Sharing out the kinetic energy in HeH₂³⁺ as a bent triatomic

Nuclei 1–3, of charges 2, 1, 1, are fixed in the xy plane with R₁₂ = 3, R₂₃ = 3 and an angle of 45° at 2, which the x axis bisects. An electron in ℝ³, at distances r₁, r₂, r₃ from them, has H = −½Δ − 2/r₁ − 1/r₂ − 1/r₃ in atomic units. How well do fragments of fewer than 3 nuclei bound its ground energy E from below?

Bounds are rounded outwards (lower ones down, upper ones up). Gaps, and the percentages of them closed, come from the printed bounds.

The point group is Cs, and no two sites are equivalent. The distances are
site | to 1 | to 2 | to 3
1 | 0 | 3 | 2.30
2 | 3 | 0 | 3
3 | 2.30 | 3 | 0

If H is an average of Hamiltonians with charges on fewer sites, E is at least the average of their ground energies, since H's ground state is a trial state for each of these fragments. Single atoms do best with charge 4 each and the weights 1/2, 1/4 and 1/4, which gives E ≥ −8. For more sites, a search with linear programs picks weights, and charges in steps of 0.25. Pairs are certified in spheroidal coordinates.

With all pairs:
−½Δ − 2/r₁ − 2/r₂ (sites 3 apart) ≥ −2.715, weight 1/2
−½Δ − 2/r₁ − 2/r₃ (sites 2.30 apart) ≥ −3.000, weight 1/2
The charges add up: (1/2)(2) + (1/2)(2) = 2 on {1}; (1/2)(2) = 1 on {2}; (1/2)(2) = 1 on {3}. So E ≥ −(1/2)(2.715) − (1/2)(3.000) ≥ −2.858.

All 3 nuclei together, with 12 Sturmian shells each, give −2.795 ≤ E ≤ −2.758 in 2.2 s. Gaps are measured from −2.758.
fragments | site sets tried | lower | gap/(−E) | previous gap closed | time
atoms | 3 | −8 | 190% | – | –
all pairs | 3 | −2.858 | 3.6% | 98% | 0.2 s

By weight, the chosen pairs are 2.65 apart, against 2.77 over all 3 pairs. Searching again without one pair takes −2.858 to −4.837 for {1,2} and −4.834 for {1,3}. The pair bound lets each fragment choose its own state, with these uncertified moments:
state | ⟨−½Δ⟩ | ⟨1/r⟩ at 1 | ⟨1/r⟩ at 2 | ⟨1/r⟩ at 3
{1,2}, charges 2, 2 | 1.83 | 1.14 | 1.14 | –
{1,3}, charges 2, 2 | 1.75 | 1.19 | – | 1.19
all 3 | 2.0 | 1.97 | 0.340 | 0.455

The nuclei repel by at least 1.871, so the −2.858 from all pairs, unlike the atoms' bound, puts this geometry above −2, the energy of He⁺ and 2 distant bare nuclei.